The first gap of a non-separable three-dimensional optical lattice, without searching the zone

An atom in the infinite continuum has H = −(∂x² + 2∂y² + 1.5∂z²) + V, of period 2π in each coordinate, with

V = −0.8 C₁ − 0.8 C₂ − 0.6 C₃ − 0.2 C₄ + 0.2 C₅
C₁ = cos x
C₂ = cos y
C₃ = cos z
C₄ = cos x cos y
C₅ = cos x cos 2z

All quantities are dimensionless, and Eₙ(k) is the nth Bloch level. Bound Δ = min E₂(k) − max E₁(k).

Bounds are rounded outwards (lower ones down, upper ones up). Percentages and bounds on Δ come from the printed numbers.

First compare with separable potentials. For factors in [−1, 1], a product falls short of 1 by at most the sum of their shortfalls, and is at most the mean of their squares. Both bounds are exact at the origin:

−1 + cos x + cos y ≤ C₄ ≤ 1/2 + (1/4) cos 2x + (1/4) cos 2y
−1 + cos x + cos 2z ≤ C₅ ≤ 1/2 + (1/4) cos 2x + (1/4) cos 4z
V ≥ V₋ = −0.3 − 0.6 cos x − 0.05 cos 2x − 0.8 cos y − 0.05 cos 2y − 0.6 cos z + 0.2 cos 2z
V ≤ V₊ = 0.3 − cos x + 0.05 cos 2x − cos y − 0.6 cos z + 0.05 cos 4z

Their bands are sums of one-dimensional bands, whose edges are periodic or antiperiodic levels. Leaving out the constants:

axis | V₋: band 1 starts above | V₋: band 2 starts above | V₊: band 1 ends below
x | −0.164 | 0.505 | −0.337
y | −0.153 | 0.860 | −0.055
z | −0.107 | 0.616 | 0.048

So E₁ ≤ 0.3 − 0.337 − 0.055 + 0.048 = −0.044 and, exciting along x, E₂ ≥ −0.3 + 0.505 − 0.153 − 0.107 = −0.055. These bounds overlap, so they don't decide whether there is a gap.

Next put walls at x, y, z = ±π. Every Bloch state is allowed by free (Neumann) walls, and every state within hard (Dirichlet) walls obeys any Bloch condition. So at all k, E₂ is at least the second free level N₂, and E₁ at most the first hard level D₁. The box's states separate by parity. Term by term V ≥ −(0.8×1 + 0.8×1 + 0.6×1 + 0.2×1 + 0.2×1) = −2.6, and subdividing the cell proves V ≥ v = −2.23.

The factor cosⁿ(x/2) vanishes on the walls, and has ⟨−∂x²⟩ = n²/(8n − 4) and ⟨cos hx⟩ = n!²/[(n − h)!(n + h)!]. The product with n = 2, 1 and 1 has kinetic energy 1/3 + 1/2 + 3/8, and ⟨C₁⟩ = 2/3, ⟨C₂⟩ = 1/2, ⟨C₃⟩ = 1/2, ⟨C₄⟩ = 1/3 and ⟨C₅⟩ = 0. So D₁ ≤ −0.091, which with the bound from V₋ gives Δ ≥ 0.036.

N₂ is the least of the second all-even free level and the other parities' lowest ones.

In large bases of sines and cosines, Ritz's method and a Schur complement, with V ≥ −2.23 on the omitted functions, give:

walls | first function | its energy | lowest level | second level
free | 1 | 0 | [−0.564, −0.563] | [0.960, 0.961]
free | sin(z/2) | 0.675 | [0.17261, 0.17262] | –
free | sin(y/2) | 0.9 | [0.525, 0.526] | –
free | sin(x/2) | 0.65 | [0.302, 0.303] | –
free | sin(y/2) sin(z/2) | 1.575 | [1.263, 1.264] | –
free | sin(x/2) sin(z/2) | 1.325 | [1.063, 1.064] | –
free | sin(x/2) sin(y/2) | 1.5 | [1.272, 1.273] | –
free | sin(x/2) sin(y/2) sin(z/2) | 2.175 | [2.035, 2.036] | –
hard | cos(x/2) cos(y/2) cos(z/2) | −0.025 | [−0.17161, −0.17160] | –

So N₂ ≥ 0.17261, from the sin(z/2) level, D₁ ≤ −0.17160, and Δ ≥ 0.34421. Conversely, E₂ ≤ 0.17262 at k = (0, 0, 1/2) and E₁ ≥ −0.17161 at (1/2, 1/2, 1/2), so Δ ≤ 0.34423. Reflected in the walls, a box's states are Bloch states, and here the walls lose nothing within the precision. Smaller bases, with at least one function for each level, fall short of that upper bound on Δ as follows.

kinetic energy up to | free functions | N₂ ≥ | D₁ ≤ | Δ ≥ | relative shortfall | time
1 | 9 | −1.08 | −0.02 | −1.06 | 408% | 41 ms
2.5 | 21 | −0.02 | −0.02 | 0.00 | 100% | 74 ms
5 | 48 | 0.166 | −0.121 | 0.287 | 17% | 35 ms
10 | 115 | 0.17254 | −0.17099 | 0.34353 | 0.20% | 39 ms
20 | 287 | 0.17261 | −0.17160 | 0.34421 | 0.0058% | 55 ms

Moving one pair of walls to 0 and 2π gives N₂ ≥ −0.524 and D₁ ≤ 0.687 for x; N₂ ≥ −0.375 and D₁ ≤ 0.746 for y; N₂ ≥ −0.399 and D₁ ≤ 0.397 for z. Each of these fails to separate the bands.